18 + 12 unequal charges on the sphere S³ with the logarithmic repulsion −ln r

30 classical particles lie on the unit sphere in ℝ⁴: 18 of kind A with charge q = 1 and 12 of kind B with charge q = 2. A pair at chord distance r has the energy qq′ times −ln r. Enclose the lowest total energy E₀.

Bounds are rounded outwards (lower ones down, upper ones up). Unless stated otherwise, gaps come from the printed bounds, and shares of the gap are rounded so that they add up.

With t = x·y = 1 − r²/2, two unit charges have f(t) = −½ ln(2 − 2t). The zonal polynomials of S³ are P₁ = t, P₂ = (4t² − 1)/3, P₃ = 2t³ − t, P₄ = (16t⁴ − 12t² + 1)/5, … By the addition theorem, Σ_ij z_i z_j P_k(t_ij) ≥ 0 for any weights z.

First take z = q. Then any h = Σ c_k P_k ≤ f with c₁, c₂, … ≥ 0 gives E₀ ≥ [1764c₀ − 66h(1)]/2, as Σq = 42 and Σq² = 66. That is the Delsarte–Yudin problem for M = 294/11 ≈ 26.727 equal particles. If their low multipoles vanished, a particle's partners would have Σ t^j = M⟨t^j⟩ − 1, with the uniform average ⟨t^j⟩, that is −1, 5.6818, −1, 2.3409, −1, 1.0881, … The best h of degree m touches f at the nodes t of their Gauss or Radau rule, with weights w, and proves 33 Σ w f. The table uses the unrounded t and w.
m | t (w) | f(t) | lower bound
1 | −0.039 (25.73) | −0.3656 | −310.5
2 | −1 (4.94), 0.189 (20.79) | −0.6931, −0.2416 | −278.7
3 | −0.538 (12.04), 0.400 (13.69) | −0.5619, −0.09094 | −264.29
4 | −1 (1.59), −0.353 (13.11), 0.472 (11.03) | −0.6931, −0.4976, −0.02678 | −261.35
5 | −0.781 (4.53), −0.198 (11.66), 0.508 (9.54) | −0.6353, −0.4369, 0.008051 | −260.497

A single h touches f at the same t for all pairs, whatever their charges. Instead give pairs of the kinds a and b their own h_ab = c_ab + Σ G_k[a, b] P_k ≤ f. If the matrices G_k are positive semidefinite, each multipole term T_k = ½ Σ_ij q_i q_j G_k[a_i, a_j] P_k(t_ij) is nonnegative, and E is a constant plus Σ_pairs qq′(f − h_ab) + Σ T_k. A certificate of degree 4, checked in interval arithmetic, is
h_AA = −0.26636 + 0.6196 P₁ + 0.2811 P₂ + 0.1378 P₃ + 0.0495 P₄
h_AB = −0.26793 + 0.6087 P₁ + 0.265 P₂ + 0.1174 P₃ + 0.0358 P₄
h_BB = −0.27038 + 0.598 P₁ + 0.2499 P₂ + 0.1006 P₃ + 0.0259 P₄
The G_k pass an exact positivity test, with determinants 5.1×10⁻⁶, 2.2×10⁻⁵, 8.0×10⁻⁵, 4.1×10⁻⁷. The constant is qq′c_ab for each pair, less ½q² Σ_k G_k[a, a] for each particle:
E₀ ≥ 153 × (−0.26636) + 432 × (−0.26793) + 264 × (−0.27038) − 9 × 1.088 − 24 × 0.9744 = −261.05676.

Semidefinite programs give the best certificates. The middle columns are the dual optimum's nearest shell with at least 0.05 partners, as t (partners), and are uncertified.
degree | A around A | A around B | B around B | lower bound | seconds
1 | −0.01 (17) | −0.035 (18) | −0.061 (11) | −310.4 | 0.07
2 | 0.234 (14.28) | 0.194 (14.03) | 0.154 (9.22) | −278.6 | 0.1
4 | 0.565 (7.63) | 0.478 (6.81) | 0.393 (5.76) | −261.04 | 0.2
5 | 0.636 (5.42) | 0.513 (6.24) | 0.403 (5.3) | −260.026 | 0.2
6 | 0.633 (6.47) | 0.523 (4.71) | 0.408 (6.2) | −259.959 | 0.3
10 | 0.631 (7.26) | 0.523 (3.77) | 0.419 (6.57) | −259.917 | 0.5
18 | 0.631 (7.36) | 0.524 (3.68) | 0.42 (6.62) | −259.916 | 1.0

The best of 800 numerical descents has its nearest pairs in these ranges (up to four in a row).
pairs | t (partners) | energy of all such pairs
A around A | 0.71 to 0.48 (4.56), 0.31 to 0.23 (0.44), 0.14 to 0.11 (1.22), 0.04 to −0.2 (5.22) | −44.462
A around B | 0.6 to 0.38 (6.33), 0.31 (0.17), 0.21 (0.08), 0.1 to −0.64 (9.67) | −126.614
B around B | 0.48 to 0.26 (4.67), 0.09 (0.17), 0.02 (0.33), −0.17 to −0.29 (2.5) | −88.644
So −259.916 ≤ E₀ ≤ −259.720. Relative to the correlation energy (the 47.47 saved over random positions), the gap is 1.6% with a single h of degree 5, and with matrices 107% at degree 1, 40% at 2, 2.8% at 4, 0.64% at 5, 0.50% at 6, 0.41% at 10 and 0.41% at 18.

From unrounded values, the last gap comes from f − h on AB pairs (22%), f − h on BB pairs (19%), T₆ (13%), f − h on AA pairs (9%) and other terms, each no larger (37% in all). In the degree-18 certificate, the top eigenvectors of G₁, G₂, …, times the charges, weight a B 1.95, 1.83, 1.61, 1.29, 0.8, 0.09 times as much as an A, against the charge ratio 2.